Frustrating spins 1/2 and 3/2 on a polyhedron of 2 triangles and 5 quadrilaterals

Sites 1, 2, 3, 4, 6, 8 have spin s = 1/2; sites 5, 7 have spin s = 3/2. H = Σ J Sᵢ·Sⱼ over 13 bonds:
J = 1 on 1–2, 1–4, 1–6, 2–3, 3–4, 3–8
J = −1 on 5–6, 5–8, 6–7, 7–8
J = x on 2–7, 4–5, 6–8
As x rises from 0, bound the first point x* at which the ground state's total spin changes.

Bounds are rounded outwards (lower ones down, upper ones up), and the intercepts and slopes of the states' lines are rounded up. Percentages come from the printed bounds.

Write H = A + xB. For x ≤ 0, Lieb–Mattis applies to the sublattices {1,3} and {2,4…8}, of spins 2×1/2 = 1 and 4×1/2 + 2×3/2 = 5, so S = 4. Let E be the lowest energy with S = 4, and F that of the other 6 sectors. Certified diagonalization (<0.1 s) gives, at x = 0:
S | multiplets | energy ≥ | slope ⟨B⟩ ≤
0 | 20 | −2.119 | −0.697
1 | 49 | −2.586 | −0.275
2 | 55 | −3.495 | −0.412
3 | 42 | −4.444 | −0.577
4 | 22 | −5.266 | 1.233
5 | 7 | −3.821 | 1.264
6 | 1 | −1.501 | 1.751

Split B into solvable pieces:
  S₂·S₇ ≥ −(1/2)×(3/2 + 1) = −1.25; likewise S₄·S₅
  S₆·S₈ ≥ −(1/2)×(1/2 + 1) = −0.75
So B ≥ −2×1.25 − 0.75 = −3.25. By Weyl, F ≥ −4.444 − 3.25x while E's state at x = 0 gives E ≤ −5.265 + 1.233x, so x* ≥ 0.821/4.483 ≥ 0.183.

E and F are concave, so they lie above their chords and below their states' lines ⟨A⟩ + x⟨B⟩. The spin holds while one of E's lines is under F's chords, and has changed once one of F's lines is under E's chords. A coarse scan first finds the spin changed at x = 2, so start there.
x = 2: E ≥ −7.545 with line −3.462 − 2.041x, and F ≥ −7.715 (S = 3) with line −2.292 − 2.711x.
  −5.265 + 1.233x minus F's chord is −0.821 at 0 and 4.916 at 2, so x* ≥ 2×0.821/5.737 ≥ 0.28.
  −2.292 − 2.711x minus E's chord is 2.974 at 0 and −0.169 at 2, so x* ≤ 2×2.974/3.143 ≤ 1.90.
x = 1: E ≥ −5.647 with line −3.995 − 1.65x, and F ≥ −5.535 (S = 3) with line −3.889 − 1.645x.
  −5.265 + 1.233x minus F's chord is −0.821 at 0 and 1.503 at 1, so x* ≥ 1×0.821/2.324 ≥ 0.35.
  −2.292 − 2.711x minus E's chord is 0.644 at 1 and −0.169 at 2, so x* ≤ 1 + 1×0.644/0.813 ≤ 1.80.
x = 0.5: E ≥ −5.017 with line −4.726 − 0.58x, and F ≥ −4.847 (S = 3) with line −4.308 − 1.076x.
  [0, 0.5] is safe: at worst, at 0.5, −5.016 < −4.847.
  [0.5, 1] is safe: at worst, where two of E's lines meet at 0.731/1.07, −5.122 < −5.100.
  −3.995 − 1.65x minus F's chord is −0.11 at 1 and 0.42 at 2, so x* ≥ 1 + 1×0.11/0.53 ≥ 1.20.
x = 1.5: E ≥ −6.551 with line −3.666 − 1.922x, and F ≥ −6.446 (S = 3) with line −3.512 − 1.954x.
  [1, 1.5] is safe: at worst, where two of E's lines meet at 0.329/0.272, −5.990 < −5.917.
  −3.666 − 1.922x minus F's chord is −0.103 at 1.5 and 0.205 at 2, so x* ≥ 1.5 + 0.5×0.103/0.308 ≥ 1.667.
  −2.292 − 2.711x minus E's chord is 0.1925 at 1.5 and −0.169 at 2, so x* ≤ 1.5 + 0.5×0.1925/0.3615 ≤ 1.767.
x = 1.8: E ≥ −7.1402 with line −3.5342 − 2.0032x, and F ≥ −7.1828 (S = 3) with line −2.4836 − 2.6106x.
  −3.5342 − 2.0032x minus F's chord is −0.093 at 1.5 and 0.04284 at 1.8, so x* ≥ 1.5 + 0.3×0.093/0.13584 ≥ 1.705.
  −2.4836 − 2.6106x minus E's chord is 0.1515 at 1.5 and −0.04248 at 1.8, so x* ≤ 1.5 + 0.3×0.1515/0.19398 ≤ 1.735.
x = 1.72: E ≥ −6.9806 with line −3.5662 − 1.985x, and F ≥ −6.9755 (S = 3) with line −2.5527 − 2.5713x.
  [1.5, 1.72] is safe: at worst, at 1.72, −6.980 < −6.976.
  −3.5662 − 1.985x minus F's chord is −0.0049 at 1.72 and 0.0436 at 1.8, so x* ≥ 1.72 + 0.08×0.0049/0.0485 ≥ 1.7280.
  −2.5527 − 2.5713x minus E's chord is 0.005264 at 1.72 and −0.04084 at 1.8, so x* ≤ 1.72 + 0.08×0.005264/0.046104 ≤ 1.7292.

So 1.7280 ≤ x* ≤ 1.7292. The width is 0.069% of the lower end, and Weyl's bound reached 11% of that end. To first order in x, S = 3 would cross at (−4.444 + 5.266)/(1.233 + 0.577) ≈ 0.454. Classical spins start to cant near 0.200. Further diagonalization finds a ground state with S = 3 at x = 1.74, 2, 3, 5 and 10.